Bound states of a waveguide junction with four leads

· · ↑ · · · ·
· · A → · · ·
· B C · · · ·
· · D E F G ·
· H I · · J →
K L · · · · ·
· M → · · · ·

A to M are unit squares. Each arrow continues its row or column to infinity. With hard walls, bound the eigenvalues λₙ of −∇² below the continuum.

Bounds are rounded outwards (lower ones down, upper ones up). Gaps and binding energies come from the printed numbers.

The leads are 1 wide, so the continuum's edge is π² = 9.869604. Hersch's method gives each shared border its own number p, and adds p∫ψ² over that border to the energy on one side and −p∫ψ² on the other, which changes nothing in total. Each piece then separates into intervals with these Robin coefficients at their ends (∞ at walls), and λ₁ is at least the lowest piece's level. The table gives each interval's two coefficients and its ground state, with rounded constants and coordinates measured within the piece, and adds up the exact levels, each rounded down.

piece | x ends: ground state | y ends: ground state | level ≥
A | (∞, 2.1): sin(2.31x) | (−0.6, 2.1): sin(0.399(1−y) + 0.19) | 5.33 + 0.15 = 5.48
B | (∞, −2.1): sinh(2.03x) | (∞, ∞): sin(πy) | −4.12 + 9.86 = 5.74
C | (2.1, ∞): sin(2.31(1−x)) | (−0.3, 0.6): sin(0.330(1−y) + 0.50) | 5.33 + 0.10 = 5.43
D | (∞, 2.1): sin(2.31x) | (−0.2, 0.3): sin(0.197(1−y) + 0.58) | 5.33 + 0.03 = 5.36
E | (−2.1, 2): cosh(2.10(1−x) + 1.8) | (∞, ∞): sin(πy) | −4.42 + 9.86 = 5.44
F | (−2, 0.4): cosh(2.05(1−x) + 0.20) | (∞, ∞): sin(πy) | −4.19 + 9.86 = 5.67
G | (−0.4, ∞): sin(1.26(1−x)) | (0.9, ∞): sin(1.99(1−y)) | 1.59 + 3.97 = 5.56
H | (∞, −0.1): sin(1.50x) | (0.4, ∞): sin(1.79(1−y)) | 2.26 + 3.20 = 5.46
I | (0.1, ∞): sin(1.63(1−x)) | (∞, 0.2): sin(1.69y) | 2.66 + 2.85 = 5.51
J | (∞, 2.1): sin(2.31x) | (∞, −0.9): sin(0.542y) | 5.33 + 0.29 = 5.62
K | (∞, −2.1): sinh(2.03x) | (∞, ∞): sin(πy) | −4.12 + 9.86 = 5.74
L | (2.1, ∞): sin(2.31(1−x)) | (0.9, −0.4): sin(0.346y + 0.37) | 5.33 + 0.11 = 5.44
M | (∞, 2.1): sin(2.31x) | (∞, −0.9): sin(0.542y) | 5.33 + 0.29 = 5.62

The leads at A, J and M, with p = −2.1, have π² − 2.1² ≥ 5.45. So λ₁ ≥ 5.36.

Cutting off a lead 1.5 widths down with a Robin wall of coefficient κ leaves a tail that costs at least its threshold minus κ². So λₙ is at least the smaller of that and the cut region's n-th level, which finite elements bound by Lehmann–Goerisch. The same functions, with tails that decay at the rate κ, give upper bounds. Binding is the edge minus the upper bound.

n | κ | lower | upper | binding/edge | gap/binding
1 | 1.731 | 6.87181 | 6.87196 | 30.4% | 0.0050%
2 | 1.571 | 7.40001 | 7.40021 | 25.0% | 0.0081%
3 | 1.357 | 8.02540 | 8.02571 | 18.7% | 0.017%
4 | 1.159 | 8.52370 | 8.52422 | 13.6% | 0.039%
5 | 0.7091 | 9.36648 | 9.36659 | 5.10% | 0.022%

Neumann cuts 0.5 widths down the leads leave level 6 at or above 9.986, so exactly five levels lie below the edge. The maps give the trial probabilities in percent (uncertified), with the sign of ψ, or ± where both signs matter.

n = 1, with 4% in the leads:
 ·  · 15  ·  ·  ·
 ·  5 31  ·  ·  ·
 ·  · 27  5 <1 <1
 ·  3  7  ·  · <1
<1  3  ·  ·  ·  ·
 · <1  ·  ·  ·  ·

n = 2, with 5% in the leads:
  ·   ·  −8   ·   ·   ·
  ·  −1  −5   ·   ·   ·
  ·   ·  ±1  <1  <1  <1
  · +16  +5   ·   ·  <1
 +7 +41   ·   ·   ·   ·
  · +11   ·   ·   ·   ·

n = 3, with 15% in the leads:
  ·   · +26   ·   ·   ·
  ·  <1  ±3   ·   ·   ·
  ·   · −23  −7  −1  <1
  ·  ±1  −8   ·   ·  <1
 +2  +9   ·   ·   ·   ·
  ·  +5   ·   ·   ·   ·

n = 4, with 13% in the leads:
  ·   ·  <1   ·   ·   ·
  ·  <1  <1   ·   ·   ·
  ·   ·  <1  +1 +11 +37
  ·  <1  <1   ·   · +38
 <1  <1   ·   ·   ·   ·
  ·  <1   ·   ·   ·   ·

n = 5, with 23% in the leads:
  ·   ·  +8   ·   ·   ·
  ·  −5 −15   ·   ·   ·
  ·   ·  ±3  <1  <1  <1
  · +14 +16   ·   ·  <1
 <1  ±4   ·   ·   ·   ·
  · −12   ·   ·   ·   ·